The mixture A₄B₂ in a three-dimensional trap, with Gaussian forces

Four bosons A of mass 2 and two bosons B of mass 1 move in ℝ³, each with p²/2m + ½mx² (ħ = ω = 1). A pair at distance r has V = exp(−r²/2.25) for AA, V = 2 exp(−r²/2.25) for AB and V = exp(−r²/2.25) for BB. E is the ground-state energy.

Bounds, including those on the pairs' levels, are rounded outwards (lower ones down, upper ones up). The gap and its percentage come from the printed numbers.

The total mass is 8 + 2 = 10. Post's identity makes H − 3/2 a sum of pair terms ½wp² + ½kr² + V, with k = mm′/10 and w = (m + m′)²/(10mm′). Bazley's projection certifies their levels.
pair | number | k | w | √(wk) | first order | level ≥
AA | 6 | 2/5 | 2/5 | 0.4000 | 0.6000 + 0.5760 | 1.1039
AB | 8 | 1/5 | 9/20 | 0.3000 | 0.4500 + 0.9295 | 1.0136
BB | 1 | 1/10 | 2/5 | 0.2000 | 0.3000 + 0.3852 | 0.5551
So E ≥ 1.5 + 6 × 1.1039 + 8 × 1.0136 + 0.5551 = 16.7873.

The internal kinetic energy of A₄ and B₂ can be reshared, since any normalized mix of pᵢ − P/N, pⱼ − P′/N′ and two species' relative momentum is conjugate to r, with P and P′ their total momenta. A share s from N bosons of total mass M gives like pairs w = 4s/M, and n unlike pairs √w = Σ√(s(N − 1)²/Mn) + √((M + M′)²/10MM′n). A gives 0.8 (was 4/5) to AA and 0.2 (was 1/5) to AB; B gives 0.79 (was 4/5) to AB and 0.21 (was 1/5) to BB (0.27 s to optimize).
pair | w, rounded down | √(wk) | first order | level ≥
AA | 0.8 × 1/2 ≥ 0.40000 | 0.4000 | 0.6000 + 0.5760 | 1.1039
AB | [√(0.2 × 9/64) + √(0.79 × 1/16) + √(5/64)]² ≥ 0.44812 | 0.2994 | 0.4491 + 0.9307 | 1.0130
BB | 0.21 × 2 ≥ 0.42000 | 0.2049 | 0.3074 + 0.3786 | 0.5600
Now E ≥ 1.5 + 6 × 1.1039 + 8 × 1.0130 + 0.5600 = 16.7874.

From above take exp(−½Σar²), with a = 0.27 for AA, 0.073 for AB and 0.074 for BB. A pair has ⟨r²⟩ = (3/2)R and ⟨exp(−r²/2.25)⟩ = (1 + R/2.25)^(−3/2), where R is its resistance in a network of conductances a. Modes within A have stiffness 4 × 0.27 + 2 × 0.073 = 1.226 and within B have stiffness 4 × 0.073 + 2 × 0.074 = 0.44. Energies are rounded up.
pair | R | (3/4)a(1/m + 1/m′) | (3/4)kR | ⟨V⟩ | all such pairs
AA | 2/1.226 ≈ 1.6313 | 0.2025 | 0.4894 | 0.4414 | 6.7998
AB | (3/4)/1.226 + (1/2)/0.44 + 1/0.5840 ≈ 3.4604 | 0.0822 | 0.5191 | 0.4947 | 8.7680
BB | 2/0.44 ≈ 4.5455 | 0.1110 | 0.3410 | 0.1906 | 0.6426
With the centre of mass, E ≤ 17.7104.

So 16.7874 ≤ E ≤ 17.7104. The gap 0.9230 is 14% of the trial state's Σ|⟨V⟩| = 6.80, and resharing gained little. Gaussians of the unrounded widths overshoot the reshared levels by totals of 0.0648 for AA, 0.7834 for AB and 0.0409 for BB, leaving 0.0339 for the trial state's extra kinetic energy and rounding.

Changing only AB gives:
V for AB | A's share to AB | Post | reshared | upper
−2 exp(−r²/2.25) | 0.86 | 2.643 | 3.857 | 4.269
exp(−r²/2.25) | 0.19 | 15.188 | 15.188 | 15.468
4 exp(−r²/2.25) | 0.25 | 18.420 | 18.425 | 20.992